Temple's inequality for a hindered plane rotor

(a) A plane rotor has H = −d²/dθ² + V with V = −(1/2) cos 2θ + (1/2) cos 4θ, on 2π-periodic functions and in units of its rotational constant. E₀ is its lowest energy. Enclose E₀ from the mean and variance of H in simple states, with a proved bound on the next level.
(b) As in (a), with V = −cos 2θ + (1/2) cos 4θ.

Bounds are rounded outwards (lower ones down, upper ones up), and energy variances are rounded up. Gaps and percentages come from the rounded numbers as printed.

(a) The ground state has no node, so work among states even in θ. With c = cos θ ∈ [−1, 1], V = 4c⁴ − 5c² + 1.

Let E₁ be the next level in this sector. Without V, level n is n². Since
  V + 9/16 = 4c⁴ − 5c² + 25/16 = 4(c² − 5/8)² ≥ 0
min–max gives E₁ ≥ 1 − 9/16 = 7/16.

If E₁ ≥ ρ, then (H − E₀)(H − ρ) ≥ 0, so a state of mean energy η < ρ and variance σ² gives Temple's bounds η − σ²/(ρ − η) ≤ E₀ ≤ η. Take ρ = 7/16.

For ψ = 1 + c²/2, Hψ = 2c⁶ + 3c⁴/2 − 5c²/2. Averaging over the normalized measure, ⟨cⁿ⁺²⟩/⟨cⁿ⟩ = (n + 1)/(n + 2) and odd moments vanish, so ⟨c²⟩ = 1/2, ⟨c⁴⟩ = 3/8, ⟨c⁶⟩ = 5/16, ⟨c⁸⟩ = 35/128, ⟨c¹⁰⟩ = 63/256 and ⟨c¹²⟩ = 231/1024. Then
  ‖ψ‖² = ⟨c⁴/4 + c² + 1⟩ = 3/32 + 1/2 + 1 = 51/32
  (ψ, Hψ) = ⟨c⁸ + 11c⁶/4 + c⁴/4 − 5c²/2⟩ = 35/128 + 55/64 + 3/32 − 5/4 = −3/128
  ‖Hψ‖² = ⟨4c¹² + 6c¹⁰ − 31c⁸/4 − 15c⁶/2 + 25c⁴/4⟩ = 231/256 + 189/128 − 1085/512 − 75/32 + 75/32 = 133/512
so η = (−3/128)/(51/32) = −1/68 and σ² = (133/512)/(51/32) − (1/68)² = 1129/6936. Thus E₀ ≥ −1/68 − (1129/6936)/(7/16 + 1/68) = −553/1476 > −0.374662.

For ψ = 1 + 8c²/15 − 4c⁴/15, Hψ = −16c⁸/15 + 52c⁶/15 − 16c⁴/5 + 13c²/15 − 1/15. With ⟨c¹⁴⟩ = 429/2048 and ⟨c¹⁶⟩ = 6435/32768 as well,
  ‖ψ‖² = ⟨16c⁸/225 − 64c⁶/225 − 56c⁴/225 + 16c²/15 + 1⟩ = 7/360 − 4/45 − 7/75 + 8/15 + 1 = 2467/1800
  (ψ, Hψ) = ⟨64c¹²/225 − 112c¹⁰/75 + 368c⁸/225 + 344c⁶/225 − 68c⁴/25 + 187c²/225 − 1/15⟩ = 77/1200 − 147/400 + 161/360 + 43/90 − 51/50 + 187/450 − 1/15 = −89/1800
  ‖Hψ‖² = ⟨256c¹⁶/225 − 1664c¹⁴/225 + 848c¹²/45 − 5408c¹⁰/225 + 3688c⁸/225 − 1352c⁶/225 + 53c⁴/45 − 26c²/225 + 1/225⟩ = 143/640 − 1859/1200 + 4081/960 − 1183/200 + 3227/720 − 169/90 + 53/120 − 13/225 + 1/225 = 9/3200
so η = (−89/1800)/(2467/1800) = −89/2467 and σ² = (9/3200)/(2467/1800) − (89/2467)² < 0.000751. Thus E₀ ≥ −89/2467 − 0.000751/(7/16 + 89/2467) > −0.037663.

So −0.037663 ≤ E₀ ≤ −0.036076, a gap of 0.30% of the zero-point energy (0.526). Numerically (uncertified) E₀ ≈ −0.0361009. On the same scale the lower bounds −0.374662 and −0.037663 miss it by 64% and 0.30%, and the upper bounds −0.014705 and −0.036076 by 4.1% and 0.0047%. By Eckart's inequality the last state has a squared overlap of at least (ρ − η)/(ρ − E₀) ≥ (18693/39472)/(7/16 + 0.037663) ≥ 0.9966 with the true one.

(b) With c = cos θ ∈ [−1, 1], V = 4c⁴ − 6c² + 3/2.

Without V, level n is n². Since
  V + 3/4 = 4c⁴ − 6c² + 9/4 = 4(c² − 3/4)² ≥ 0
min–max gives E₁ ≥ 1 − 3/4 = 1/4.

Take ρ = 1/4.

For ψ = 1 + c²/2, Hψ = 2c⁶ + c⁴ − 13c²/4 + 1/2. Averaging over the normalized measure, ⟨cⁿ⁺²⟩/⟨cⁿ⟩ = (n + 1)/(n + 2) and odd moments vanish, so ⟨c²⟩ = 1/2, ⟨c⁴⟩ = 3/8, ⟨c⁶⟩ = 5/16, ⟨c⁸⟩ = 35/128, ⟨c¹⁰⟩ = 63/256 and ⟨c¹²⟩ = 231/1024. Then
  ‖ψ‖² = ⟨c⁴/4 + c² + 1⟩ = 3/32 + 1/2 + 1 = 51/32
  (ψ, Hψ) = ⟨c⁸ + 5c⁶/2 − 5c⁴/8 − 3c² + 1/2⟩ = 35/128 + 25/32 − 15/64 − 3/2 + 1/2 = −23/128
  ‖Hψ‖² = ⟨4c¹² + 4c¹⁰ − 12c⁸ − 9c⁶/2 + 185c⁴/16 − 13c²/4 + 1/4⟩ = 231/256 + 63/64 − 105/32 − 45/32 + 555/128 − 13/8 + 1/4 = 41/256
so η = (−23/128)/(51/32) = −23/204 and σ² = (41/256)/(51/32) − (23/204)² < 0.0878. Thus E₀ ≥ −23/204 − 0.0878/(1/4 + 23/204) > −0.354789.

For ψ = 1 + 13c²/15 − 4c⁴/15, Hψ = −16c⁸/15 + 76c⁶/15 − 88c⁴/15 + 59c²/30 − 7/30. With ⟨c¹⁴⟩ = 429/2048 and ⟨c¹⁶⟩ = 6435/32768 as well,
  ‖ψ‖² = ⟨16c⁸/225 − 104c⁶/225 + 49c⁴/225 + 26c²/15 + 1⟩ = 7/360 − 13/90 + 49/600 + 13/15 + 1 = 547/300
  (ψ, Hψ) = ⟨64c¹²/225 − 512c¹⁰/225 + 44c⁸/9 − 122c⁶/225 − 41c⁴/10 + 397c²/225 − 7/30⟩ = 77/1200 − 14/25 + 385/288 − 61/360 − 123/80 + 397/450 − 7/30 = −521/2400
  ‖Hψ‖² = ⟨256c¹⁶/225 − 2432c¹⁴/225 + 2864c¹²/75 − 2864c¹⁰/45 + 2468c⁸/45 − 636c⁶/25 + 1189c⁴/180 − 413c²/450 + 49/900⟩ = 143/640 − 2717/1200 + 13783/1600 − 1253/80 + 4319/288 − 159/20 + 1189/480 − 413/900 + 49/900 = 97/3200
so η = (−521/2400)/(547/300) = −521/4376 and σ² = (97/3200)/(547/300) − (521/4376)² < 0.00245. Thus E₀ ≥ −521/4376 − 0.00245/(1/4 + 521/4376) > −0.125698.

So −0.125698 ≤ E₀ ≤ −0.119058, a gap of 1.1% of the zero-point energy (0.631). Numerically (uncertified) E₀ ≈ −0.1191321. On the same scale the lower bounds −0.354789 and −0.125698 miss it by 37% and 1.0%, and the upper bounds −0.112745 and −0.119058 by 1.0% and 0.012%. By Eckart's inequality the last state has a squared overlap of at least (ρ − η)/(ρ − E₀) ≥ (1615/4376)/(1/4 + 0.125698) ≥ 0.982 with the true one.